Delsarte–Yudin bounds for 61 axes on ℝP⁵ with the frame potential (1 − r²)^(3/2)

N = 61 undirected axes in ℝ⁶ act as classical particles. Two at an angle θ have the distance r = sin θ. The energy E sums (1 − r²)^(3/2) over all 1830 pairs, and E₀ is its minimum. Particles may coincide.

Bounds are rounded outwards (lower ones down, upper ones up). Gaps and the slack on the trial come from the printed bounds.

With t = cos²θ, a pair has f(t) = t^(3/2). The zonal polynomials of ℝP⁵ are P₁ = (6t − 1)/5, P₂ = (80t² − 48t + 3)/35, P₃ = (112t³ − 120t² + 30t − 1)/21, P₄ = (2304t⁴ − 3584t³ + 1680t² − 240t + 5)/165, P₅ = (5632t⁵ − 11520t⁴ + 8064t³ − 2240t² + 210t − 3)/143, … By the addition theorem, each structure factor S_k = 1 + (2/61) Σ_pairs P_k(t) is a sum of squares. For h = Σ c_k P_k,
E = 1860.5 c₀ − 30.5 h(1) + Σ_pairs (f − h) + 30.5 Σ_(k≥1) c_k S_k,
so E₀ ≥ 1860.5 c₀ − 30.5 h(1) if h ≤ f and c₁, c₂, … ≥ 0. Numerically f = 0.0970 + 0.647 P₁ + 0.309 P₂ − 0.0760 P₃ + 0.0373 P₄ − 0.0228 P₅ + 0.0156 P₆ + … The negative P₃ term rules out h = f.

Linear programs find h, and interval arithmetic proves h ≤ f. The dual optimum (uncertified) gives a particle w partners at each contact point t, and its first negative S_k shows the least degree worth trying next.
degree | t (w) with w ≥ 0.01 | f(t) | lower bound | next S_k ≤ −0.002 (k ≤ 14) | seconds
1 | 0.153 (60) | 0.06 | 109.2 | S₂ = −3.2 | 0.06
2 | 0.125 (58.1), 1 (1.9) | 0.044, 1 | 136.40 | – | 0.06

The best of 300 descents puts the particles on 22 sites, to within r = 0.02: 17 sites holding 3 and 5 sites holding 2. Pairs of sites lie at t = 0 (×15), 0.106 (×80), 0.121 (×40), 0.157 (×16), 0.169 (×80). Its S_k start 0.0034, 0.059, 5.6, 1.3, 3.2, 3.2. Its verified energy gives 136.40 ≤ E₀ ≤ 138.32. Random positions average 177.53, so the correlation energy (the amount that the upper bound saves) is 39.21. Relative to the correlation energy, the gap is 74% at degree 1 and 4.9% at 2.

A short certificate is exactly
h = 0.0896 + 0.629 P₁ + 0.281 P₂,
with h ≤ f proved on 10 subintervals. It has h(1) = 0.9996 against f(1) = 1, so E₀ ≥ 136.21. Its slack on the trial is 2.11. From unrounded values, the S_k supply 26.9% of that, including S₁ (3.1%) and S₂ (23.8%). The table shares out the rest, assigning the trial's pairs to the nearest local minimum of f − h.
t | P₁, P₂ | f | h | pairs | share of slack
0.125 | −0.05, −0.05 | 0.0442 | 0.0441 | 1774 | 72.0%
1 | 1, 1 | 1.0000 | 0.9996 | 56 | 1.1%

The same h gives E₀ ≥ 0.0448N² − 0.4998N for every N.
N | lower | trial's sites × occupancy | upper
59 | 126.46 | 15×3 + 7×2 | 128.56
60 | 131.29 | 16×3 + 6×2 | 133.20
61 | 136.21 | 17×3 + 5×2 | 138.32
62 | 141.22 | 18×3 + 4×2 | 143.50
63 | 146.32 | 19×3 + 3×2 | 148.74

Must particles come close? If all pairs have r ≥ r₀, h ≤ f is only needed there, and degree 14 gives E ≥ 136.77 for r₀ = 0.2, E ≥ 137.36 for r₀ = 0.3 and E ≥ 140.29 for r₀ = 0.4. The last exceeds the upper bound, so every ground state has a pair with r < 0.4.